Ground state of a quantum tree with five Dirichlet ends

The wires are AB, BC, CD, DE, DF, EG, FH, FI, IJ, IL, JK, JM, LN, BO, CO, DO, EO, LO of length 1. On each, the Hamiltonian is −d²/dx². At an end marked O, ψ = 0. At the vertices A to N, ψ is continuous and its outgoing slopes add up to zero. Bound the lowest level λ₁.

Bounds are rounded outwards (lower ones down, upper ones up), and the tabulated energies are rounded up. Gaps come from the printed bounds.

The total length is 18, and cutting AB, EG, FH, IJ, JK, JM or LN would isolate a part from O, so rearrangement onto an interval with one free end gives λ₁ ≥ π²/1296 ≥ 0.00761.

The torsion function w solves −w″ = 1. Its vertex values, named after the vertices, obey Σ(own − neighbour's)/ℓ = Σℓ/2, summed over a vertex's wires, of lengths ℓ:

2A − 2B = 1
−2A + 6B − 2C = 3
−2B + 6C − 2D = 3
−C + 4D − E − F = 2
−2D + 6E − 2G = 3
−2D + 6F − 2H − 2I = 3
−2E + 2G = 1
−2F + 2H = 1
−2F + 6I − 2J − 2L = 3
−2I + 6J − 2K − 2M = 3
−2J + 2K = 1
−2I + 6L − 2N = 3
−2J + 2M = 1
−2L + 2N = 1

So (A, B, C, D, E, F, G, H, I, J, K, L, M, N) = (252, 205, 222, 320, 254, 616, 301, 663, 724, 959, 1006, 456, 1006, 503)/94.

wire | ℓ | w, with x from the first end | maximum | ∫w | ∫w²
AB | 1 | 126/47 − x²/2 | 126/47 at A | 2.514 | 6.3
BC | 1 | 205/94 + 32x/47 − x²/2 | 2.413 at x = 32/47 | 2.355 | 5.5
CD | 1 | 111/47 + 145x/94 − x²/2 | 160/47 at D | 2.966 | 8.9
DE | 1 | 160/47 − 19x/94 − x²/2 | 160/47 at D | 3.137 | 9.9
DF | 1 | 160/47 + 343x/94 − x²/2 | 308/47 at F | 5.062 | 26.5
EG | 1 | 127/47 + x − x²/2 | 3.202 at G | 3.035 | 9.2
FH | 1 | 308/47 + x − x²/2 | 7.053 at H | 6.887 | 47.4
FI | 1 | 308/47 + 155x/94 − x²/2 | 362/47 at I | 7.211 | 52.1
IJ | 1 | 362/47 + 3x − x²/2 | 10.20 at J | 9.035 | 82.2
IL | 1 | 362/47 − 221x/94 − x²/2 | 362/47 at I | 6.360 | 41.1
JK | 1 | 959/94 + x − x²/2 | 503/47 at K | 10.535 | 111.0
JM | 1 | 959/94 + x − x²/2 | 503/47 at M | 10.535 | 111.0
LN | 1 | 228/47 + x − x²/2 | 5.351 at N | 5.184 | 26.9
BO | 1 | 205/94 − 79x/47 − x²/2 | 2.181 at B | 1.174 | 1.8
CO | 1 | 111/47 − 175x/94 − x²/2 | 111/47 at C | 1.264 | 2.1
DO | 1 | 160/47 − 273x/94 − x²/2 | 160/47 at D | 1.785 | 4.2
EO | 1 | 127/47 − 207x/94 − x²/2 | 127/47 at E | 1.434 | 2.7
LO | 1 | 228/47 − 409x/94 − x²/2 | 228/47 at L | 2.509 | 8.3

For a positive function, the least value of −w″/w is a lower bound (Barta), so λ₁ ≥ 1/max w ≥ 0.09343. As a trial state, w gives λ₁ ≤ ∫w/∫w² ≈ 82.98/557.1, at most 0.1490.

A bound on λ₂ comes from the trace of the Green function. Between vertices it is the inverse R of the conductance matrix, and 94R has the lower triangle

A: 152
B: 58 58
C: 22 22 44
D: 8 8 16 40
E: 4 4 8 20 57
F: 6 6 12 30 15 93
G: 4 4 8 20 57 15 151
H: 6 6 12 30 15 93 15 187
I: 4 4 8 20 10 62 10 62 104
J: 4 4 8 20 10 62 10 62 104 198
K: 4 4 8 20 10 62 10 62 104 198 292
L: 2 2 4 10 5 31 5 31 52 52 52 73
M: 4 4 8 20 10 62 10 62 104 198 198 52 292
N: 2 2 4 10 5 31 5 31 52 52 52 73 52 167

Setting ψ = 0 at all vertices lowers no level, and reduces Σ1/λₙ by T = Σℓ(Rᵤᵤ + Rᵤᵥ + Rᵥᵥ)/3 = (268 + 124 + 100 + 117 + 163 + 265 + 373 + 259 + 406 + 229 + 688 + 688 + 313 + 58 + 44 + 40 + 57 + 73)/282 = 4265/282. It leaves the lowest levels π² and π². So 1/λ₁ ≤ T + 1/π², or λ₁ ≥ 0.06567, and 1/λ₂ ≤ T + 2/π² − 1/0.1490, or λ₂ ≥ 0.116. That fails to clear 0.1490.

Grounding one more vertex (ψ = 0 there) gives a lowest level of at most λ₂. The new torsion function peaks at 202/19 for A, 306/29 for B, 113/11 for C, 9 for D, 10.23 for E, 19/3 for F, 10.49 for G, 92/11 for H, 3 for I, 3.859 for J, 4.781 for K, 7.247 for L, 4.781 for M and 9.036 for N. With I grounded it has A = 31/13, B = 49/26, C = 23/13, D = 25/13, E = 51/26, F = 51/26, G = 32/13, H = 32/13, J = 5/2, K = 3, L = 1, M = 3, N = 3/2 and peaks at K and at M, so Barta gives λ₂ ≥ 0.333.

With more digits, the energy of w is 82.984/557.05 ≈ 0.14897, and its variance is 18/557.05 − 0.14897² ≈ 0.010121. Temple's bound is 0.14897 − 0.010121/(0.333 − 0.14897), so λ₁ ≥ 0.0939, above Barta's 0.09343. Each further step solves −v″ = w and replaces w by v. The table gives its energy and variance, and Temple's bound both with λ₂ ≥ 0.333 and with λ₂ ≥ 0.485, which an exact count of levels proves.

step | upper | variance | lower, with 0.333 | with 0.485 | smaller gap/upper | time so far
1 | 0.1490 | 0.010121 | 0.0939 | 0.1188 | 20% | <1 ms
2 | 0.132173 | 0.000450 | 0.1299 | 0.1308 | 1.0% | 3 ms
3 | 0.131060 | 3.03×10⁻⁵ | 0.130909 | 0.130974 | 0.066% | 5 ms
4 | 0.1309826 | 2.13×10⁻⁶ | 0.1309720 | 0.1309765 | 0.0047% | 9 ms